Sum-rule bounds on the polarizability of trans-diphosphene

trans-Diphosphene, HPPH, is a chain H–P–P–H with dihedral angle τ (0° is cis), with its middle bond along z, lying in the yz plane when planar. It has P–H = 1.44 Å, P–P = 2.04 Å, ∠HPP = 94° and τ = 180°. Ĥ is the Coulomb Hamiltonian of 10 electrons (22 more are frozen) in 10 orbitals: 5bu² 6bu² 6ag² 7ag² 2au² of Hartree–Fock (RHF) in aug-cc-pVDZ, and the 5 virtual combinations spanning their coupled response to an electric field along z. Its rounded integrals define a finite-basis problem, not the continuum one. Energies are in Eh, with totals counted from E(RHF) = −682.617 Eh. The Fock levels are 5bu −0.719 (68% on P), 6bu −0.492 (82% on P), 6ag −0.481 (59% on P), 7ag −0.370 (92% on P), 2au −0.355 (100% on P), v₁ 0.004, v₂ 0.133, v₃ 0.217, v₄ 0.301 and v₅ 0.343. Percentages are uncertified weights of orbitals on sets of like atoms and, below, of vectors in excitations i → a of the RHF determinant (only the largest are listed).

ψ is the lowest of 5048 ¹Ag states (in C₂h). An excited state n, at ω above it, has strength s = |⟨n|Z|ψ⟩|², where Z sums the electrons' coordinates. Bound α_zz = 2Σs/ω in atomic units, from the sums m_k = Σsωᵏ, which are expectation values in ψ, and a sharp floor under ω. Bounds are rounded outwards. Widths are taken from the printed bounds; other table entries, intermediate steps and diagnostics use unrounded values.

Z takes ψ into 4948 excited ¹Bu states, as 34% 7ag → v₂, 30% 2au → v₁ and 10% 6ag → v₂. The lowest (86% 2au → v₁) has ω ≥ Δ = 0.211. Both ψ and Δ come from an untimed diagonalization, and are then verified. The sums are m₀ = 12.0107, m₁ = 4.15927, m₂ = 1.54913 and m₃ = 0.650765. Putting every ω at Δ gives Unsöld's α_zz ≤ 2m₀/Δ = 24.021/0.211 ≈ 114. The mean is a₁ = m₁/m₀ = 0.34630, so by convexity α_zz ≥ 24.021/0.34630 ≈ 69.3. With the variance b₁² = m₂/m₀ − a₁² ≈ 0.00906, the worst case is a 2×2 matrix with elements a₁, b₁ and a* that has one level at Δ. That needs a* = 0.211 + 0.00906/(0.34630 − 0.211) ≈ 0.278, so α_zz ≤ 24.021/(0.34630 − 0.00906/0.2779) ≈ 76.6. From m₃ the true element is a₂ ≈ 0.7045, and 24.021/(0.34630 − 0.00906/0.7045) ≈ 72.0 is a lower bound again. In general the sums through m_2k fix k Lanczos steps, and α_zz = 2m₀/(a₁ − b₁²/(a₂ − b₂²/…)). As the derivatives of 1/ω alternate in sign, this is too low when cut off after a_k (Gauss), and too high when closed by the a* that puts a pole at Δ (Radau):
k | a_k | b_k | a* | α_zz ≥ | ≤ | width/middle
1 | 0.3463 | 0.09517 | 0.2779 | 69.3 | 76.6 | 10%
2 | 0.7045 | 0.5175 | 0.8389 | 72.0 | 74.5 | 3.4%
3 | 1.347 | 0.5601 | 0.8282 | 73.14 | 73.89 | 1.0%
4 | 1.563 | 0.7063 | 0.8903 | 73.44 | 73.70 | 0.35%
5 | 1.849 | 0.9167 | 1.088 | 73.528 | 73.624 | 0.13%
6 | 2.006 | 1.103 | 1.535 | 73.562 | 73.605 | 0.058%
7 | 2.367 | 1.138 | 1.766 | 73.581 | 73.600 | 0.026%

The 7 steps take 140 ms. At k = 2, Gauss puts the rounded strengths 11.31 at 0.323 and 0.70 at 0.728, and Radau 2.73 at 0.211, 9.22 at 0.381 and 0.05 at 1.298. The uncertified spectrum's main lines are 1.22 at 0.212 (86% 2au → v₁), 5.04 at 0.296 (80% 7ag → v₂) and 3.58 at 0.401 (85% 6ag → v₂). Radau's pole at Δ gives 35% of its bound, and the real level 16% of α_zz. The upper side has 35% of the unrounded slack. The oscillator strengths sum to 2m₁ = 8.32, against 10 active electrons.

For comparison, coupled Hartree–Fock with all electrons and all of aug-cc-pVDZ gives α_zz = 79.5 (uncertified). At a frequency ν < 0.211, 2/ω becomes 1/(ω − ν) + 1/(ω + ν). At k = 7, the ν² coefficient of α_zz lies in [812.3, 818.3], and α_zz(ν) in:
ν | k = 1 | k = 2 | k = 7
0.063 | [71.7, 81.2] | [74.8, 78.4] | [76.987, 77.039]
0.13 | [80.7, 103.9] | [85.6, 96.7] | [91.50, 92.03]
0.19 | [99.2, 248.6] | [109, 202] | [136, 156]